Ising model on the lattice of corner-sharing octahedra, with J₁, J₂, J₃ and J₄

The infinite lattice of corner-sharing octahedra consists of the integer points (x, y, z) with exactly one odd coordinate, with metric R² = x² + y² + z². Each site has a spin σ = ±1, and H = Σ J σᵢσⱼ, counting each pair once, with couplings labelled by symmetry class.

class | R² | example | pairs per site
1 | 2 | (1,0,0) to (0,1,0) | 4
2 | 4 | (0,1,0) to (2,1,0), ends share 2 class-1 neighbours | 2
3 | 6 | (2,1,0) to (0,0,1) | 8
4 | 8 | (−1,0,0) to (1,2,0), a site at its midpoint | 4

Bound the ground-state energy per site, E₀, for (J₁, J₂, J₃, J₄) = (−4, 2, 1, −1), (6, 1, −2, 1), (3, 1, 2, 2), (5, −3, 1, 2) and (3, 2, 3, 1).

With spatial averages C = ⟨σᵢσⱼ⟩, the energy per site is E = 4J₁C₁ + 2J₂C₂ + 8J₃C₃ + 4J₄C₄. An inequality that holds in every state of a small cluster can be averaged over all the cluster's symmetry images. That makes it a linear constraint on these moments in any configuration, periodic or not. Below, a, b, c, … are the values on a cluster's sites, in order, and brackets give the classes of their pairs. Each step adds a constraint that the last optimum violates, and minimizes E again. The steps were picked from a wider search, with the final certificate known.

For (−4, 2, 1, −1), E = −16C₁ + 4C₂ + 8C₃ − 4C₄. Term by term, E ≥ −32 at the moments (C₁, C₂, C₃, C₄) = (1, −1, −1, 1).
On the triangle a (1,0,0), b (2,1,0), c (0,0,1) [ab, ac in class 1; bc in 3], ⟨(b+c−a)²⟩ = 3 − 4C₁ + 2C₃ ≥ 1, as the sum is odd, so L₁ = 1 − 2C₁ + C₃ ≥ 0. It was −2 at the last optimum; now linear programming gives E ≥ −16 at (1, −1, 1, 1).
On the right triangle a (1,0,0), b (0,1,0), c (2,1,0) [ab, ac in 1; bc in 2], (b+c−a)² ≥ 1 gives L₂ = 1 − 2C₁ + C₂ ≥ 0. It was −2, but (0, −1, −1, 1) still reaches −16.
On (−1,0,0), (1,2,0), (0,0,1) [ac in 1; bc in 3; ab in 4], (b+c−a)² ≥ 1 gives L₃ = 1 − C₁ + C₃ − C₄ ≥ 0. It was −1; now E ≥ −12 at (0, −1, −1, 0).
On (1,2,0), (0,0,1), (2,0,1) [bc in 2; ab, ac in 3], (a+b+c)² ≥ 1 gives L₄ = 1 + C₂ + 2C₃ ≥ 0. It was −2; now E ≥ −32/3 at (1/3, −1/3, −1/3, 1/3).
The certificate is E + 32/3 = (8/3)L₁ + (10/3)L₂ + 4L₃ + (2/3)L₄, in which no term is negative. From above, a search of periodic cells suggests σ = −1 only at (1,0,0), (0,1,0), (0,0,1), (1,0,2), (0,3,2), (0,0,3), with periods (2,0,2), (2,0,−2), (0,4,0) (12-site cell). Per cell 16 of 48, 16 of 24, 64 of 96 and 16 of 48 pairs are antiparallel, which matches the optimum, so E₀ = −32/3.
Relative to the ordering energy (a uniformly random configuration’s energy minus this one’s), 32/3, the gap went 200%, 50%, 50%, 13%, 0, and dropping one constraint reopens it to 50% (L₁), 50% (L₂), 25% (L₃) or 13% (L₄). For general couplings the multipliers are (8J₃ + 8J₄ − 4J₁ − 4J₂)/3 on L₁, (4J₂ − 2J₁ − 8J₃ − 2J₄)/3 on L₂, −4J₄ on L₃ and (2J₁ + 2J₂ + 8J₃ + 2J₄)/3 on L₄. Varying J₄ alone, the proof holds for −2 ≤ J₄ ≤ 0. Below −2 the structure is beaten by σ = +1 everywhere, with moments (1, 1, 1, 1). Above 0 it is beaten by σ = −1 only at (1,0,0), (0,1,0), (0,3,0), (0,0,1), (1,0,2), (0,0,3), with periods (2,0,2), (2,0,−2), (0,4,0) (12-site cell), with moments (1/3, −1/3, −1/3, −1/3).

For (6, 1, −2, 1), E = 24C₁ + 2C₂ − 16C₃ + 4C₄. With L₁ to L₄, E ≥ −46 at (−1, −1, 1, −1).
On (2,1,0), (1,2,0), (0,0,1) [ab in 1; ac, bc in 3], (a+b−c)² ≥ 1 gives L₅ = 1 + C₁ − 2C₃ ≥ 0. It was −2; now E ≥ −30 at (−1, −1, 0, −1).
On (1,0,0), (0,1,0), (0,0,1) [all pairs in class 1], (a+b+c)² ≥ 1 gives L₆ = 1 + 3C₁ ≥ 0. It was −2; now E ≥ −58/3 at (−1/3, −1, 1/3, −1).
On (0,−1,0), (1,0,0), (2,1,0) [ab, bc in 1; ac in 4], (a+b+c)² ≥ 1 gives L₇ = 1 + 2C₁ + C₄ ≥ 0. It was −2/3; now E ≥ −50/3 at (−1/3, −1, 1/3, −1/3).
On the sites of L₂, (a+b+c)² ≥ 1 gives L₈ = 1 + 2C₁ + C₂ ≥ 0. It was −2/3; now E ≥ −46/3 at (−1/3, −1/3, 1/3, −1/3).
The certificate is E + 46/3 = 8L₅ + (4/3)L₆ + 4L₇ + 2L₈. Take σ = −1 only at (0,1,0), (1,2,0), (0,3,0), (0,0,1), (1,2,2), (0,0,3), with periods (2,0,2), (2,0,−2), (0,4,0) (12-site cell). Per cell 32 of 48, 16 of 24, 32 of 96 and 32 of 48 pairs are antiparallel, which matches the optimum, so E₀ = −46/3.
Relative to the ordering energy, 46/3, the gap went 200%, 96%, 26%, 8.7%, 0, and dropping one constraint reopens it to 70% (L₅), 17% (L₆), 17% (L₇) or 8.7% (L₈). As C₄ = −1/3 − (2/3)L₆ + L₇, any configuration within ε of E₀ has −1/3 − (1/2)ε ≤ C₄ ≤ −1/3 + (1/4)ε.

For (3, 1, 2, 2), E = 12C₁ + 2C₂ + 16C₃ + 8C₄. With L₁ to L₈, E ≥ −22 at (0, 1, −1, −1).
On (0,−1,0), (2,1,0), (1,0,2) [ac, bc in 3; ab in 4], (a+b+c)² ≥ 1 gives L₉ = 1 + 2C₃ + C₄ ≥ 0. It was −2; now E ≥ −38/3 at (−1/3, −1/3, −1/3, −1/3).
On a (0,0,−1), b (0,−1,0), c (1,0,0), d (2,1,0), e (2,0,1) [ab, ac, bc, cd, ce, de in 1; ad, be in 3; ae, bd in 4], ⟨(a+b+c+d+e)²⟩ = 5 + 12C₁ + 4C₃ + 4C₄ ≥ 1, so L₁₀ = 1 + 3C₁ + C₃ + C₄ ≥ 0. It was −2/3; now E ≥ −10 at (−1/4, 1/2, −3/4, 1/2).
The certificate is E + 10 = 2L₄ + 4L₉ + 4L₁₀. Take σ = −1 only at (0,1,0), (1,2,0), (0,3,0), (0,0,1), (1,0,2), (0,0,3), with periods (2,2,2), (2,−2,2), (−2,2,2) (12-site cell). Per cell 24 of 48, 24 of 24, 48 of 96 and 48 of 48 pairs are antiparallel, and the moments are (0, −1, 0, −1), so E₀ = −10.
Relative to the ordering energy, 10, the gap went 120%, 27%, 0, and dropping one constraint reopens it to 20% (L₄), 48% (L₉) or 27% (L₁₀). The simpler choice of σ = −1 only at (1,0,0), (0,0,1), (0,0,3), with periods (2,0,0), (0,2,2), (0,2,−2) (6-site cell) has moments (−1/3, 1/3, −1/3, 1/3), so the certificate's nonzero terms are L₄ = 2/3 and L₉ = 2/3, and it lies 2·(2/3) + 4·(2/3) = 4 above the lower bound.

For (5, −3, 1, 2), E = 20C₁ − 6C₂ + 8C₃ + 8C₄. With L₁ to L₁₀, E ≥ −14 at (0, 1, 0, −1).
The certificate is E + 14 = (2/3)L₉ + (20/3)L₁₀ + 6(1 − C₂) + (2/3)(1 + C₄). Take σ = −1 only at (1,0,0), (0,1,0), (2,1,0), (1,2,0), (0,0,1), (2,0,1), (0,2,1), (2,2,1), (1,0,2), (0,1,2), (2,1,2), (1,2,2), with periods (4,0,0), (0,4,0), (0,0,4) (24-site cell). Per cell 48 of 96, 0 of 48, 96 of 192 and 96 of 96 pairs are antiparallel, which matches the optimum, so E₀ = −14.
Relative to the ordering energy, 14, dropping one constraint reopens the gap to 5.7% (L₉) or 29% (L₁₀). For general couplings the multipliers are (12J₃ − 2J₁)/3 on L₉, 4J₁/3 on L₁₀, −2J₂ on (1 − C₂) and (12J₄ − 2J₁ − 12J₃)/3 on (1 + C₄). Varying J₂ alone, the proof holds for J₂ ≤ 0. Above 0 the structure is beaten by σ = −1 only at (0,1,0), (1,2,0), (0,3,0), (0,0,1), (1,0,2), (0,0,3), with periods (2,2,2), (2,−2,2), (−2,2,2) (12-site cell), with moments (0, −1, 0, −1).

For (3, 2, 3, 1), E = 12C₁ + 4C₂ + 24C₃ + 4C₄. With L₁ to L₁₀, E ≥ −17 at (−1/4, 1/2, −3/4, 1/2).
On (1,2,0), (0,0,1), (2,1,2) [all pairs in class 3], (a+b+c)² ≥ 1 gives L₁₁ = 1 + 3C₃ ≥ 0. It was −5/4; now E ≥ −12 at (−1/3, −1/3, −1/3, 1/3).
On a (1,0,0), b (2,1,0), c (0,0,1), d (0,2,1), e (2,1,2) [ab, ac in 1; be, cd in 2; ad, ae, bc, bd, ce, de in 3], ⟨(a+b+c+d+e)²⟩ = 5 + 4C₁ + 4C₂ + 12C₃ ≥ 1, so L₁₂ = 1 + C₁ + C₂ + 3C₃ ≥ 0. It was −2/3; now E ≥ −92/9 at (−1/9, 1/9, −1/3, −1/3).
On a (0,0,−1), b (2,0,−1), c (0,−1,0), d (2,−1,0), e (1,0,0), f (0,1,0), g (2,1,0), k (1,2,0), l (0,0,1), m (2,0,1), o (0,2,1), p (2,2,1), r (1,0,2), s (0,1,2), t (2,1,2), add these lines, whose means follow the arrows:
  2(ef + eg + el + em) + ae + af + be + bg + ce + cl + de + dm + fk + gk + ko + kp + lr + mr + rs + rt → 24C₁
  2(ek + er) + fs + gt + lo + mp → 8C₂
  2(eo + ep + es + et + fm + fp + gl + go + lt + ms + ot + ps) + ag + ak + bf + bk + cm + cr + dl + dr + fr + gr + kl + km + ks + kt + or + pr → 40C₃
  am + ao + bl + bp + cg + cs + df + dt → 8C₄
Over 2¹⁵ states the least sum is −16, so L₁₃ = 2 + 3C₁ + C₂ + 5C₃ + C₄ ≥ 0. It was −2/9; now E ≥ −28/3 at (−1/3, 1/3, −1/3, 1/3).
The certificate is E + 28/3 = (4/3)L₁₁ + 4L₁₃. Take σ = −1 only at (1,0,0), (0,0,1), (0,0,3), with periods (2,0,0), (0,2,2), (0,2,−2) (6-site cell). Per cell 16 of 24, 4 of 12, 32 of 48 and 8 of 24 pairs are antiparallel, which matches the optimum, so E₀ = −28/3.
Relative to the ordering energy, 28/3, the gap went 82%, 29%, 9.5%, 0, and dropping one constraint reopens it to 14% (L₁₁) or 9.5% (L₁₃). The simpler choice of σ = −1 only where y ≡ 1 mod 2 (3-site cell) has moments (−1/3, 1, −1/3, 1), so the certificate's nonzero term is L₁₃ = 4/3, and it lies 4·(4/3) = 16/3 above the lower bound.

The searches whose results were kept took 2 s.